A ferromagnet with one antiferromagnetic bond on a graph of six sites and eleven bonds

For spins ½, Dᵢⱼ = 1/4 − Sᵢ·Sⱼ projects a pair on its singlet. Up to which K is the polarized state, of energy 0, a ground state?
  (a) H = 3D₁₂ + 3D₁₃ + 4D₂₃ + 3D₂₄ + 3D₂₅ + 3D₂₆ + 3D₃₄ + 3D₃₆ + 3D₄₆ + 3D₅₆ − K·D₃₅
  (b) H = D₁₂ + D₁₃ + 3D₂₃ + D₂₄ + D₂₅ + D₂₆ + D₃₄ + D₃₆ + 3D₄₆ + 3D₅₆ − K·D₃₅
  (c) H = 3D₁₂ + 3D₁₃ + 3D₂₃ + D₂₄ + D₂₅ + 3D₂₆ + D₃₄ + D₃₅ + 3D₃₆ + 3D₄₆ − K·D₅₆
  (d) H = 4D₁₂ + 4D₁₃ + 3D₂₃ + 3D₂₄ + 3D₂₅ + 3D₃₄ + 3D₃₅ + D₃₆ + 3D₄₆ + 3D₅₆ − K·D₂₆

Bounds are rounded outwards (lower ones down, upper ones up).

(a) By the octopus inequality of Caputo, Liggett and Richthammer, a star of positive couplings obeys Σᵢ JᵢDₖᵢ ≥ Σ JᵢJⱼDᵢⱼ/ΣJ, summed over the pairs of its ends, just as a star of conductances equals a mesh. Remove sites 1, 4, 2 and 6 in turn:
  3D₁₂ + 3D₁₃ ≥ (3/2)D₂₃, making (11/2)D₂₃
  3D₂₄ + 3D₃₄ + 3D₄₆ ≥ D₂₃ + D₂₆ + D₃₆, making (13/2)D₂₃, 4D₂₆ and 4D₃₆
  (13/2)D₂₃ + 3D₂₅ + 4D₂₆ ≥ (13/9)D₃₅ + (52/27)D₃₆ + (8/9)D₅₆, making (160/27)D₃₆ and (35/9)D₅₆
  (160/27)D₃₆ + (35/9)D₅₆ ≥ (1120/477)D₃₅, making (201/53)D₃₅
So H ≥ (201/53 − K)D₃₅, whatever the number of flipped spins.

One flipped spin with amplitudes cᵢ has 2⟨ψ|Dᵢⱼ|ψ⟩ = (cᵢ − cⱼ)². Take the network's voltages, in reverse order: c₃ = 53, c₅ = 0,
  c₆ = (32c₃ + 21c₅)/53 = 32
  c₂ = (13c₃ + 6c₅ + 8c₆)/27 = 35
  c₄ = (c₂ + c₃ + c₆)/3 = 40
  c₁ = (c₂ + c₃)/2 = 44
Then 2⟨ψ|H|ψ⟩ = 3·9² + 3·9² + 4·18² + 3·5² + 3·35² + 3·3² + 3·13² + 3·21² + 3·8² + 3·32² − 53²K = 10653 − 2809K. The threshold is exactly K = 201/53 ≈ 3.7925.

Subtracting the mean of c leaves this unchanged, and makes the squared norm 8594 − 204²/6 = 1658. At K = 4, then, the ground-state energy is at least 201/53 − 4 = −11/53 ≥ −0.2076 and at most (10653 − 11236)/(2·1658) = −583/3316 ≤ −0.1758. Numerically (uncertified) it is −0.177.

(b) Remove sites 1, 4, 2 and 6 in turn:
  D₁₂ + D₁₃ ≥ (1/2)D₂₃, making (7/2)D₂₃
  D₂₄ + D₃₄ + 3D₄₆ ≥ (1/5)D₂₃ + (3/5)D₂₆ + (3/5)D₃₆, making (37/10)D₂₃, (8/5)D₂₆ and (8/5)D₃₆
  (37/10)D₂₃ + D₂₅ + (8/5)D₂₆ ≥ (37/63)D₃₅ + (296/315)D₃₆ + (16/63)D₅₆, making (160/63)D₃₆ and (205/63)D₅₆
  (160/63)D₃₆ + (205/63)D₅₆ ≥ (6560/4599)D₃₅, making (147/73)D₃₅
So H ≥ (147/73 − K)D₃₅.

The voltages are c₃ = 73, c₅ = 0,
  c₆ = (32c₃ + 41c₅)/73 = 32
  c₂ = (37c₃ + 10c₅ + 16c₆)/63 = 51
  c₄ = (c₂ + c₃ + 3c₆)/5 = 44
  c₁ = (c₂ + c₃)/2 = 62
Then 2⟨ψ|H|ψ⟩ = 11² + 11² + 3·22² + 7² + 51² + 19² + 29² + 41² + 3·12² + 3·32² − 73²K = 10731 − 5329K. The threshold is exactly K = 147/73 ≈ 2.0137.

The squared norm becomes 14734 − 262²/6 = 9880/3. At K = 3, then, the ground-state energy is at least 147/73 − 3 = −72/73 ≥ −0.9864 and at most (10731 − 15987)/(2·(9880/3)) = −1971/2470 ≤ −0.7979. Numerically it is −0.856.

(c) Remove sites 1, 4, 2 and 3 in turn:
  3D₁₂ + 3D₁₃ ≥ (3/2)D₂₃, making (9/2)D₂₃
  D₂₄ + D₃₄ + 3D₄₆ ≥ (1/5)D₂₃ + (3/5)D₂₆ + (3/5)D₃₆, making (47/10)D₂₃, (18/5)D₂₆ and (18/5)D₃₆
  (47/10)D₂₃ + D₂₅ + (18/5)D₂₆ ≥ (47/93)D₃₅ + (282/155)D₃₆ + (12/31)D₅₆, making (140/93)D₃₅ and (168/31)D₃₆
  (140/93)D₃₅ + (168/31)D₃₆ ≥ (840/713)D₅₆, making (36/23)D₅₆
So H ≥ (36/23 − K)D₅₆.

The voltages are c₅ = 23, c₆ = 0,
  c₃ = (5c₅ + 18c₆)/23 = 5
  c₂ = (47c₃ + 10c₅ + 36c₆)/93 = 5
  c₄ = (c₂ + c₃ + 3c₆)/5 = 2
  c₁ = (c₂ + c₃)/2 = 5
Then 2⟨ψ|H|ψ⟩ = 3² + 18² + 3·5² + 3² + 18² + 3·5² + 3·2² − 23²K = 828 − 529K. The threshold is exactly K = 36/23 ≈ 1.5652.

The squared norm becomes 608 − 40²/6 = 1024/3. At K = 2, then, the ground-state energy is at least 36/23 − 2 = −10/23 ≥ −0.4348 and at most (828 − 1058)/(2·(1024/3)) = −345/1024 ≤ −0.3369. Numerically it is −0.343.

(d) Remove sites 1, 4, 3 and 5 in turn:
  4D₁₂ + 4D₁₃ ≥ 2D₂₃, making 5D₂₃
  3D₂₄ + 3D₃₄ + 3D₄₆ ≥ D₂₃ + D₂₆ + D₃₆, making 6D₂₃ and 2D₃₆
  6D₂₃ + 3D₃₅ + 2D₃₆ ≥ (18/11)D₂₅ + (12/11)D₂₆ + (6/11)D₅₆, making (51/11)D₂₅, (23/11)D₂₆ and (39/11)D₅₆
  (51/11)D₂₅ + (39/11)D₅₆ ≥ (221/110)D₂₆, making (41/10)D₂₆
So H ≥ (41/10 − K)D₂₆.

The voltages are c₂ = 60, c₆ = 0,
  c₅ = (17c₂ + 13c₆)/30 = 34
  c₃ = (6c₂ + 3c₅ + 2c₆)/11 = 42
  c₄ = (c₂ + c₃ + c₆)/3 = 34
  c₁ = (c₂ + c₃)/2 = 51
Then 2⟨ψ|H|ψ⟩ = 4·9² + 4·9² + 3·18² + 3·26² + 3·26² + 3·8² + 3·8² + 42² + 3·34² + 3·34² − 60²K = 14760 − 3600K. The threshold is exactly K = 41/10 = 4.1.

The squared norm becomes 10277 − 221²/6 = 12821/6. At K = 5, then, the ground-state energy is at least 41/10 − 5 = −9/10 = −0.9 and at most (14760 − 18000)/(2·(12821/6)) ≤ −0.7581. Numerically it is −0.776.